Limits on short-range order in an alloy on the stacked kagome lattice

The infinite stacked kagome lattice consists of the integer points (x, y, z) with x and y not both even, with metric R² = x² + xy + y² + z². A fraction θ of the sites hold solute atoms (n = 1), and the rest host atoms (n = 0). Each symmetry class of pairs has a mean P = ⟨nᵢnⱼ⟩ and a Warren–Cowley parameter α = (P − θ²)/(θ − θ²).

class | R² | example | pairs per site
1 | 1 | (1,0,0) to (0,1,0), Δz = 0 | 2
1′ | 1 | (1,0,0) to (1,0,1), Δz = ±1 | 1
2 | 2 | (0,1,0) to (1,0,1) | 4

Bound α₂ from both sides, over all arrangements with (θ, α₁, α₁′) = (1/4, −0.3, −0.3), (1/4, −0.15, 0.15) or (1/5, 0.15, −0.25).

An inequality that holds in every state of a small cluster can be averaged over all the cluster's symmetry images. That makes it a linear constraint on the moments (θ, P₁, P₁′, P₂) in any configuration, periodic or not. Below, a, b, c, … are the values on a cluster's sites, in order, and brackets give the classes of their pairs. Coexisting domains of periodic structures attain any weighted mean of their moments.

For (1/4, −0.3, −0.3), P = (1 + 3α)/16.
Trivially P₁ ≥ 0, so α₁ ≥ −1/3. Let I be the pure host, with moments (0, 0, 0, 0). Let II be solute atoms only where x ≡ 0 mod 2 (3-site cell, space group Cmmm), with moments (1/3, 0, 1/3, 0). The mixture (1/4) I + (3/4) II attains it.
On the pair a (1,0,0), b (0,1,0) [in class 1], L₁ = ⟨b(1−a)⟩ = θ − P₁ ≥ 0.
P₁ = θ − L₁ ≤ 1/4, so α₁ ≤ 1. Let III be the pure solute, with moments (1, 1, 1, 1). The mixture (3/4) I + (1/4) III attains it.

Now fix α₁ = −0.3, so that P₁ = 1/160.
Trivially P₁′ ≥ 0, so α₁′ ≥ −1/3. Let IV be solute atoms only at (1,1,−1), (0,1,0), (1,0,1), (1,1,2), (0,1,3), with periods (2,0,0), (0,2,0), (0,0,5) (15-site cell, space group C222), with moments (1/3, 0, 0, 1/6). Let V be solute atoms only where z ≡ 0 mod 2 (6-site cell, space group P6/mmm), with moments (1/2, 1/2, 0, 0). The mixture (41/160) I + (117/160) IV + (1/80) V attains it.
On (1,0,0), (1,0,1) [in class 1′], L₂ = ⟨b(1−a)⟩ = θ − P₁′ ≥ 0.
P₁′ = θ − L₂ ≤ 1/4, so α₁′ ≤ 1. The mixture (21/80) I + (117/160) II + (1/160) III attains it.

Now fix α₁′ = −0.3, so that P₁ = 1/160 and P₁′ = 1/160.
On the 6-site cluster a (1,0,0), b (0,1,0), c (1,1,0), d (1,0,1), e (0,1,1), f (1,1,1) [ab, ac, bc, de, df, ef in class 1; ad, be, cf in 1′; ae, af, bd, bf, cd, ce in 2], the integer N = a+b+c+d+e+f has ⟨N⟩ = 6θ and ⟨N²⟩ = 6θ + 12P₁ + 6P₁′ + 12P₂, so (N−1)(N−2) ≥ 0 gives L₃ = 1 − 6θ + 6P₁ + 3P₁′ + 6P₂ ≥ 0.
P₂ = (6θ + L₃ − 1 − 6P₁ − 3P₁′)/6 ≥ 71/960, so α₂ ≥ 11/180. Let VI be solute atoms only at (1,1,0), with periods (2,0,0), (0,2,0), (0,0,2) (6-site cell, space group Cmmm), with moments (1/6, 0, 0, 0). Let VII be solute atoms only at (1,0,0), (0,1,0), with periods (2,0,0), (0,2,0), (0,0,2) (6-site cell, space group Cmmm), with moments (1/3, 1/6, 0, 0). The mixture (1/2) VI + (71/160) IV + (3/160) II + (3/80) VII attains it.
On (1,0,0), (0,1,0), (1,1,1) [ab in 1; ac, bc in 2], (a+b−c)(a+b−c−1) ≥ 0 gives L₄ = θ + P₁ − 2P₂ ≥ 0.
P₂ = (θ + P₁ − L₄)/2 ≤ 41/320, so α₂ ≤ 7/20. The mixture (21/80) I + (117/160) IV + (1/160) III attains it. These bounds on α₂ span 22% of a lone pair's range, −1/3 to 1. They rule out α₂ = 0.

For (1/4, −0.15, 0.15), P = (1 + 3α)/16, so P₁ = 11/320 and P₁′ = 29/320.
P₂ = (6θ + L₃ − 1 − 6P₁ − 3P₁′)/6 ≥ 7/1920, so α₂ ≥ −113/360. The mixture (1/2) VI + (7/320) IV + (87/320) II + (33/160) VII attains it.
On a (1,0,0), b (0,1,0), c (1,1,0), d (1,0,1), e (0,1,1) [ab, ac, bc, de in 1; ad, be in 1′; ae, bd, cd, ce in 2], N = a+b+c−d−e has ⟨N⟩ = θ and ⟨N²⟩ = 5θ + 8P₁ − 4P₁′ − 8P₂, so N(N−1) ≥ 0 gives L₅ = θ + 2P₁ − P₁′ − 2P₂ ≥ 0.
P₂ = (θ + 2P₁ − P₁′ − L₅)/2 ≤ 73/640, so α₂ ≤ 11/40. The mixture (51/160) I + (153/320) IV + (27/160) II + (11/320) III attains it. These bounds on α₂ span 44% of a lone pair's range, −1/3 to 1.

For (1/5, 0.15, −0.25), P = (1 + 4α)/25, so P₁ = 8/125 and P₁′ = 0.
Trivially P₂ ≥ 0, so α₂ ≥ −1/4. The mixture (7/125) I + (102/125) VI + (16/125) V attains it.
P₂ = (θ + P₁ − L₄)/2 ≤ 33/250, so α₂ ≤ 23/40. Let VIII be solute atoms only where x + y + z ≡ 0 mod 2 (6-site cell, space group Cmmm), with moments (1/2, 1/6, 0, 1/3). The mixture (74/125) I + (3/125) IV + (48/125) VIII attains it. These bounds on α₂ span 66% of a lone pair's range, −1/4 to 1.

The searches whose results were kept took under 0.01 s, with candidate clusters and inequalities already listed.